Glauber dynamics of the Ising ferromagnet in a field on the two-leg ladder

Every site of the two-leg ladder (each site has 2 leg bonds and 1 rung bond) has a spin + or −. A configuration's weight has a factor 5/3 per leg bond with equal spins, 2 per rung bond with equal spins and 3 per +. At rate 1 each site is redrawn given the rest. Bound the generator's least nonzero decay rate Δ, for all large periodic systems whose length is a multiple of 6 cells.

All bounds and ranges are rounded outwards (lower limits down, upper ones up). The percentage width comes from the printed bounds.

Dobrushin's bound. A one-site difference between two coupled copies heals at rate 1. It spreads to a neighbour no faster than its influence, the total variation by which it changes that neighbour's law. So Δ ≥ 1 − Σ influence. Throughout, outside neighbours are treated as independent, even if shared or adjacent, which only adds cases. A site's law, as one neighbour (the partner) changes, with one row for each value of its odds:
other neighbours | odds +:− without the partner | P(+) if the partner is +, − | influence
leg bond:
leg +, rung + | 10:1 | 50/53, 6/7 | 32/371
leg +, rung − | 5:2 | 25/31, 3/5 | 32/155
leg −, rung + | 18:5 | 6/7, 54/79 | 96/553
leg −, rung − | 9:10 | 3/5, 27/77 | 96/385
rung bond:
leg ++ | 25:3 | 50/53, 25/31 | 225/1643
leg +− | 3:1 | 6/7, 3/5 | 9/35
leg −− | 27:25 | 54/79, 27/77 | 2025/6083
With the largest influences rounded up, 1 − (2·96/385 + 1·0.3329) gives Δ ≥ 0.168.

Pairs. Minus the generator is a sum H of projectors hₓ = 1 − (conditional average over site x), which commute unless adjacent, so H² ≥ H + Σ{h,h′} over bonds. Also {h,h′} ≥ −c(h + h′), with c the two sites' maximal correlation given the rest. The largest distinct values:
bond | their odds without each other | joint weights | c²
leg | 9:10, 9:10 | [[81,54], [54,100]] | 5184²/(135·154·135·154) = 9216/148225
rung | 27:25, 27:25 | [[1458,675], [675,1250]] | 1366875²/(2133·1925·2133·1925) = 0.1108
So the largest c on each bond equals the largest influence, and this gains nothing on Dobrushin.

The coefficient of h may depend on the other sites, which h leaves alone. An exact check shows {h,h′} + ah + a′h′ ≥ 0 with these a, listed by the site's odds without its partner, for partner +, −:
leg bond: 10:1 → 0.19, −0.01; 18:5 → 0.23, 0.07; 5:2 → 0.29, 0.09; 9:10 → 0.44, 0.12
rung bond: 25:3 → 0.23, 0.04; 27:25 → 0.46, 0.36; 3:1 → 0.39, 0.08
Over its bonds, a site's a add up to 2·0.19 + 0.23 = 0.61 amid leg ++, rung +; −0.01 + 0.23 + 0.39 = 0.61 amid leg +−, rung +; 2·0.29 + 0.04 = 0.62 amid leg ++, rung −; 0.09 + 0.44 + 0.08 = 0.61 amid leg +−, rung −; 2·0.07 + 0.46 = 0.6 amid leg −−, rung +; 2·0.12 + 0.36 = 0.6 amid leg −−, rung −. The largest possible sum is 0.62, so Δ ≥ 0.38.

Clusters. A semidefinite program shares the products in H² among the bonds and the connected sets of k sites, so that each set's Σb{h,h′} + Σah is ≥ 0 for every boundary. Then Δ ≥ 1 − Σa, summed over the sets that contain a site.
k | shapes | boundary cases | Δ ≥ (each a constant) | Δ ≥ (each a depends on the neighbours) | unknowns in the latter | seconds
2 | 2 | 16 | 0.168 | 0.408 | 14 | 0.02
3 | 2 | 60 | 0.231 | 0.491 | 55 | 0.1
4 | 5 | 173 | 0.319 | 0.571 | 125 | 1
5 | 6 | 482 | 0.384 | 0.585 | 264 | 21
Without the positive products of non-neighbours, k = 5 gives 0.447.

Upper bound. Δ ≤ ⟨H²⟩/⟨H⟩ for any test function. Take Σεₓuₓ, with u = 1, −1 on +, − and ε of one sign. With dₓ = hₓuₓ, the ratio is 1 + 2Σ_bonds Re(ε*ε′)⟨dd′⟩/Σ_sites |ε|²⟨d²⟩. Each average lies between its extremes over all boundary conditions of a surrounding patch:
patch | ⟨d²⟩ | ⟨dd′⟩ leg | ⟨dd′⟩ rung | Δ ≤
6 sites (0.01 s) | 0.29 to 0.395 | −0.0742 to −0.0296 | −0.0799 to −0.0464 | 0.733
10 sites (0.01 s) | 0.297 to 0.312 | −0.0377 to −0.0317 | −0.0527 to −0.0484 | 0.642
14 sites (0.04 s) | 0.298 to 0.301 | −0.0329 to −0.032 | −0.0494 to −0.0487 | 0.626
20 sites (0.7 s) | 0.2984 to 0.2986 | −0.03214 to −0.0321 | −0.04884 to −0.04879 | 0.622
Per cell, the last is 1 + (−4·0.0321 − 2·0.04879)/(2·0.2986). So 0.585 ≤ Δ ≤ 0.622, a width of 5.9% of the upper bound.